The spatial extent of triplet HNF⁺ from energy bounds alone

HNF⁺ lies in the yz plane, with z pointing from N to F and H on the +y side. It has N–H = 1.07 Å, N–F = 1.23 Å and ∠HNF = 126°. Ĥ is the Coulomb Hamiltonian of 10 electrons (6 more are frozen) in 8 orbitals: 4a′² 5a′² 1a″² 6a′² 7a′¹ 2a″¹ of Hartree–Fock (ROHF) in cc-pVDZ, and the 2 virtual combinations closest to the STO-3G space. Its rounded integrals define a finite-basis problem, not the continuum one. Energies are in mEh, with totals counted from E(ROHF) = −153.963 Eh. The spin-averaged Fock levels are 4a′ −1458 (53% on N), 5a′ −1184 (53% on F), 1a″ −1115 (89% on F), 6a′ −1099 (85% on F), 7a′ −650 (84% on N), 2a″ −572 (90% on N), 8a′ 68 (45% on H) and 9a′ 223 (52% on N). Percentages are uncertified weights of orbitals on atoms and, below, of vectors in excitations i → a of the ROHF determinant (only the largest are listed).

ψ is the lowest of 768 ³A″ states (in Cs), and A is the spatial extent, Σr² over the 10 active electrons, about the centre of nuclear charge (in a₀²). Operators are projected on these states. Enclose ⟨A⟩ in ψ from the concavity of the lowest energy of Ĥ + λA, using a sharp floor under the second level and these trial states, found anew at each λ in fixed orbitals: configuration interaction truncated by excitation rank. Bounds are rounded outwards. Widths are taken from the printed bounds; other table entries, intermediate steps and diagnostics use unrounded values.

As exceptions, the worked example's bounds on ⟨A⟩, its δ, each λ* and ratios quoted in the text come from the printed numbers. The Ritz bound U is rounded up, and Temple's L down.

Shell by shell, ROHF gives 2×4.147 (4a′) + 2×3.917 (5a′) + 2×2.757 (1a″) + 2×3.129 (6a′) + 4.202 (7a′) + 3.601 (2a″) ≈ 35.70. A's spectrum lies between A₋ = 27.7 and A₊ = 51.2. With ψ as a trial state, the lowest ³A″ level of Ĥ + λ(A − 35.7) obeys E₀(λ) ≤ E₀(0) + λ(⟨A⟩ − 35.7). So ⟨A⟩ is enclosed by a Ritz bound U ≥ E₀(0) and Temple's L = E − σ²/(β − E) ≤ E₀(±λ), where E and σ are a trial state's mean energy and spread. β is the second level (at λ = 0, 83% 6a′ → 7a′) rounded down, and is proved by an untimed Cholesky factorization after lifting the lowest state. λ is in mEh per a₀².

CISDT (453 functions) has U = −62.00. At λ = 20, L = −65.455 − 44.919²/(253 + 65.455) ≈ −71.80, so ⟨A⟩ ≥ 35.7 + (−71.80 + 62.00)/20 ≈ 35.2. At λ = −20, L = −75.268 − 48.739²/(203 + 75.268) ≈ −83.81, so ⟨A⟩ ≤ 35.7 + (−62.00 + 83.81)/20 ≈ 36.8.
λ | E | σ | β | L | ⟨A⟩
−100 | −337.01 | 51.3 | −177 | −353.47 | ≤ 38.7
−50 | −131.59 | 46.1 | 105 | −140.57 | ≤ 37.3
−20 | −75.27 | 48.7 | 203 | −83.81 | ≤ 36.8
−10 | −66.39 | 48.5 | 224 | −74.49 | ≤ 37.0
−5 | −63.66 | 48.1 | 232 | −71.50 | ≤ 37.6
0 | −62.00 | 47.7 | 239 | −69.56 | –
5 | −61.40 | 47.1 | 245 | −68.64 | ≥ 34.3
10 | −61.79 | 46.4 | 249 | −68.74 | ≥ 35.0
20 | −65.45 | 44.9 | 253 | −71.80 | ≥ 35.2
50 | −96.67 | 40.1 | 235 | −101.53 | ≥ 34.9
100 | −201.28 | 38.6 | 127 | −205.82 | ≥ 34.2

Summed over excited states, the uncertified curvature −E₀″(0) is χ = 2×0.824²/566 (29% 7a′ → 9a′) + 2×2.18²/849 (43% 5a′ → 8a′) + 2×1.35²/860 (44% 5a′ → 9a′) + 2×1.22²/1106 (22% 4a′ → 8a′) + … ≈ 0.0417. If the uncertainty δ = U − L(0) = 7.56 and χ stayed constant, ±λ would give a width of 2δ/λ + χλ, which is least, 1.6, at λ* = √(15.12/0.0417) ≈ 19. Of the actual 1.6, rounding aside, about 53% comes from curvature, 43% from the errors of L and the rest from the error of U.

For each trial space, trying round λ in a range set by λ*, the excitation gap and A's spread, and with the width in units of 0.225, the distance from ROHF's 35.704 to the uncertified true 35.929:
trial | dimension | ms each | δ | λ* | best λ tried | lower | upper | width
ROHF | 1 | <0.1 | 450 | 150 | 50, −20 | A₋ | A₊ | 100
CIS | 25 | 0.3 | 420 | 140 | 100, −50 | 31 | 49 | 80
CISD | 161 | 2 | 33 | 40 | 50, −20 | 34.3 | 38.7 | 20
CISDT | 453 | 12 | 7.6 | 19 | ±20 | 35.2 | 36.8 | 7.1
CISDTQ | 699 | 38 | 0.46 | 4.7 | ±5 | 35.74 | 36.14 | 1.8
CISDTQ5 | 765 | 49 | 0.0049 | 0.48 | ±0.5 | 35.908 | 35.950 | 0.19

From CISDT to CISDTQ5, δ shrinks 1600-fold and the width 38-fold. The ROHF value, 35.7037, is first excluded by CISDTQ, and CISDTQ5 proves that correlation in this space raises ⟨A⟩ by 0.204 to 0.247 a₀². Of the uncertified shift, 0.225, changes of occupation (chiefly 4a′ −0.015, 5a′ −0.030, 6a′ −0.021, 8a′ +0.028 and 9a′ +0.026) supply 0.122. The other 0.103 is off-diagonal, A_pq times the density matrix, with its largest terms from 8a′–9a′ (2×3.10×(−0.00760) ≈ −0.047), 5a′–9a′ (2×1.03×0.0217 ≈ 0.045) and 7a′–8a′ (2×1.19×0.0151 ≈ 0.036).

Varying N–F, with new orbitals, CISDTQ5 gives:
N–F | ROHF value | β − U | δ | λ | lower | upper
1.10 Å | 32.98 | 371 | 0.0045 | ±0.5 | 33.181 | 33.219
1.23 Å | 35.7 | 302 | 0.0049 | ±0.5 | 35.908 | 35.950
1.40 Å | 39.59 | 205 | 0.0068 | ±0.5 | 39.795 | 39.847
1.70 Å | 47.72 | 81 | 0.0087 | ±0.5 | 47.859 | 47.927

So ⟨A⟩ rises at each step from 1.10 Å to 1.70 Å.